Spectral gap of a quantum graph with nine vertices and 15 wires

The wires are AB, AG, EI, FH of length 1; AH, BE, BF, CG, FG, GH of length 2; AD, BC, CH, DE, DF of length 4. The Hamiltonian is −d²/dx², with ψ continuous and outgoing slopes that add up to zero at each vertex, so λ₁ = 0. Bound the gap λ₂. Which wire's length matters most?

Bounds are rounded outwards (lower ones down, upper ones up). Percentages and ratios come from the printed bounds.

Cutting EI disconnects the graph, so rearrangement compares it only with an interval of the same length 36 (Nicaise): λ₂ ≥ π²/1296 ≥ 0.00761.

From above, take ψ linear on each wire, with A = −2, B = 0, C = −9, D = 10, E = 10, F = −2, G = −5, H = −5, I = 11.

wire | ℓ | ∫ψ′² | ∫ψ | ∫ψ²
AB | 1 | 4 | −1 | 4/3
AD | 4 | 36 | 16 | 112
AG | 1 | 9 | −7/2 | 13
AH | 2 | 9/2 | −7 | 26
BC | 4 | 81/4 | −18 | 108
BE | 2 | 50 | 10 | 200/3
BF | 2 | 2 | −2 | 8/3
CG | 2 | 8 | −14 | 302/3
CH | 4 | 4 | −28 | 604/3
DE | 4 | 0 | 40 | 400
DF | 4 | 36 | 16 | 112
EI | 1 | 1 | 21/2 | 331/3
FG | 2 | 9/2 | −7 | 26
FH | 1 | 9 | −7/2 | 13
GH | 2 | 0 | −10 | 50
all | 36 | 753/4 | −3/2 | 1343

With its mean removed, λ₂ ≤ (753/4)/(1343 − (−3/2)²/36) = 3012/21487 ≤ 0.1402.

On all such functions, ∫ψ′² − 0.138∫ψ² has the diagonal (2.382, 1.836, 0.54, 0.198, 1.428, 1.836, 2.178, 1.836, 0.954) and the off-diagonals −1.023 for ℓ = 1, −0.546 for ℓ = 2 and −0.342 for ℓ = 4. Of its pivots 2.38, 1.40, 0.456, 0.131, −0.111, 21.6, 2.66, 2.43, 0.016, one is negative, so these functions' gap exceeds 0.138. The rest of a general ψ vanishes at the vertices, adds its energy without a cross term, and costs at least π²/16. By Cauchy–Schwarz, 1/λ₂ ≤ 1/0.138 + 16/π², so λ₂ ≥ 0.1127. Dividing the wires into equal elements, the same two arguments give:

length | nodes | lower | upper | width/upper | time
1 | 30 | 0.1225 | 0.1241 | 1.3% | 2 ms
1/2 | 66 | 0.12271 | 0.12310 | 0.32% | 3 ms
1/4 | 138 | 0.122765 | 0.122861 | 0.078% | 10 ms
1/8 | 282 | 0.122778 | 0.122803 | 0.020% | 60 ms

On a wire of length ℓ, a solution of energy k² is fixed by its end values, which allows an exact count. The number of levels below k² is Σ⌊kℓ/π⌋ plus the number of negative Gaussian pivots of the vertex matrix with diagonal Σ cot kℓ and off-diagonals −1/sin kℓ.

Here every kℓ is below π, so only the pivots count.

k | pivots, A to I | count
0.3504 | 6.83, 4.03, 1.27, 0.306, −1.44, 21.0, 6.53, 5.99, 0.00011 | 1
0.35041 | 6.83, 4.03, 1.27, 0.306, −1.44, 21.0, 6.53, 5.99, −0.00022 | 2

The count alone gives 0.1227801 ≤ λ₂ ≤ 0.1227872, and its lower bound is 16 times the first one.

Shortening a wire cannot lower λ₂. Here each in turn loses a length of 1/2.

wire | trial ψ at its vertices | new λ₂ ≥ | new λ₂ ≤ | change of midpoint
AD | −2, 10 | 0.12722 | 0.12723 | +3.6%
DF | 10, −2 | 0.12738 | 0.12739 | +3.7%
BE | 0, 10 | 0.13165 | 0.13166 | +7.2%
BC | 0, −9 | 0.12551 | 0.12552 | +2.2%
CG | −9, −5 | 0.12576 | 0.12577 | +2.4%
CH | −9, −5 | 0.12586 | 0.12587 | +2.5%
AG | −2, −5 | 0.12621 | 0.12622 | +2.8%
AH | −2, −5 | 0.12406 | 0.12407 | +1.0%
FG | −2, −5 | 0.12384 | 0.12385 | +0.86%
FH | −2, −5 | 0.12562 | 0.12563 | +2.3%
AB | −2, 0 | 0.12339 | 0.12340 | +0.50%
BF | 0, −2 | 0.12312 | 0.12313 | +0.28%
EI | 10, 11 | 0.12610 | 0.12611 | +2.7%
DE | 10, 10 | 0.12889 | 0.12890 | +5.0%
GH | −5, −5 | 0.12374 | 0.12375 | +0.78%

Among these, the largest rise is 7.2%, for BE.